The order of the low levels of CH₃⁷⁺ (line, R = 1 bohr)

Two electrons move in the continuum around fixed nuclei: H(1), C, H(2) and H(3) lie on a line in that order, with spacing R, where R = 1. In atomic units Ĥ = h₁ + h₂ + 1/r₁₂, with h = −∇²/2 − 1/r_H(1) − 6/r_C − 1/r_H(2) − 1/r_H(3). Energies omit the nuclear repulsion, 1/1 + 2·6/1 + 1/2 + 6/2 + 1/3 ≈ 16.833. The point group is C∞v, of whose rotations about the z axis only multiples of 45° are used to sort the states. Levels are numbered 1¹Σ⁺, 2¹Σ⁺, … in each sector. How much of their order can be proved?

Bounds are rounded outwards (lower ones down, upper ones up). Gaps come from the printed numbers.

The states of h below −3.3 are counted by the eigenvalues above 1 of its Birman–Schwinger kernel. Expanding that in 1540 Sturmians, with a bound on the rest, shows that eigenvalue number 15 is at most 0.938, so there are only 14: 6×σ + 3×π + δ. Gaussian orbitals |i⟩ approximate those, and 7×σ + 3×π + δ more allow for correlation. Bounds on their residuals prove h ≥ Σ eᵢ|i⟩⟨i| − 3.3(1 − P), where P projects on all 29. These are the main ones used below, with their radius about the centre of charge, their mean inverse distance from each kind of centre (which shows where they sit) and their e:

orbital | √⟨r²⟩ | ⟨1/r_H(1)⟩ | ⟨1/r_C⟩ | ⟨1/r_H(2)⟩ | ⟨1/r_H(3)⟩ | e
1σ | 0.364 | 1.00 | 6.00 | 1.00 | 0.50 | −20.505
2σ | 0.849 | 0.90 | 1.48 | 1.58 | 0.67 | −7.484
3σ | 1.09 | 1.37 | 1.56 | 0.80 | 0.46 | −6.928
1π | 0.876 | 0.86 | 1.58 | 0.88 | 0.49 | −6.700
4σ | 1.5 | 0.62 | 0.90 | 1.18 | 1.14 | −4.672

Without repulsion a configuration has its bare energy, the sum of its e. A state with an electron outside P is only known to lie above −20.505 − 3.3 = −23.805, a ceiling on every bound from these orbitals. Bazley's projection restores part of the repulsion: by Cauchy–Schwarz, 1/r₁₂ is at least the operator that is (Q r₁₂ Q)⁻¹ on a set Q of configurations and 0 elsewhere, so that replacement lowers every level. Here Q holds all 841 products, and the true Ĥ in the same space gives upper bounds (19 s). Each gap is relative to the level's distance below the one-electron ion at −20.501.

level | leading configuration (uncertified) | its bare energy | lower | upper | gap
1¹Σ⁺ | (1σ)² 99% | −20.505 − 20.505 = −41.010 | −37.672 | −37.398 | 1.6%
1³Σ⁺ | 1σ 2σ 96% | −20.505 − 7.484 = −27.989 | −26.744 | −26.728 | 0.26%
2¹Σ⁺ | 1σ 2σ 96% | −20.505 − 7.484 = −27.989 | −26.625 | −26.585 | 0.66%
2³Σ⁺ | 1σ 3σ 96% | −20.505 − 6.928 = −27.433 | −26.279 | −26.264 | 0.26%
3¹Σ⁺ | 1σ 3σ 96% | −20.505 − 6.928 = −27.433 | −26.102 | −26.048 | 0.97%
1³Π | 1σ 1π 98% | −20.505 − 6.700 = −27.205 | −25.868 | −25.848 | 0.37%
1¹Π | 1σ 1π 96% | −20.505 − 6.700 = −27.205 | −25.738 | −25.690 | 0.93%
3³Σ⁺ | 1σ 4σ 97% | −20.505 − 4.672 = −25.177 | −24.398 | −24.367 | 0.80%
4¹Σ⁺ | 1σ 4σ 96% | −20.505 − 4.672 = −25.177 | −24.351 | −24.302 | 1.3%

The same calculation puts every other level at −23.805 or above, so exactly 4·1 + 1·2 + 3·3 + 1·6 = 21 states lie lower, counting each level's spin and spatial degeneracy. The proved order is 1¹Σ⁺ < 1³Σ⁺ < 2¹Σ⁺ < 2³Σ⁺ < 3¹Σ⁺ < 1³Π < 1¹Π < 3³Σ⁺ < 4¹Σ⁺.

Separate Temple–Lehmann bounds with correlated Gaussians narrow 1¹Σ⁺ to [−37.4086258, −37.4086042], 1³Σ⁺ to [−26.73248, −26.72968], 2¹Σ⁺ to [−26.58863, −26.58786], 3¹Σ⁺ to [−26.05246, −26.05155] and 1³Π to [−25.851414, −25.850827].

Where one configuration makes up at least half of both a triplet and a singlet of the same symmetry, the best of these enclosures test Hund's rule. The means are those of the pure configuration in each spin:

configuration | levels | ⟨r₁₂⟩ | ⟨1/r₁₂⟩ | singlet − triplet | lower level
1σ 2σ | 1³Σ⁺, 2¹Σ⁺ | 0.905, 0.863 | 1.32, 1.52 | [0.14105, 0.14462] | triplet
1σ 3σ | 2³Σ⁺, 3¹Σ⁺ | 0.982, 0.962 | 1.19, 1.47 | [0.21154, 0.22745] | triplet
1σ 1π | 1³Π, 1¹Π | 0.851, 0.802 | 1.41, 1.64 | [0.112827, 0.161414] | triplet
1σ 4σ | 3³Σ⁺, 4¹Σ⁺ | 1.50, 1.49 | 0.823, 0.888 | [0.016, 0.096] | triplet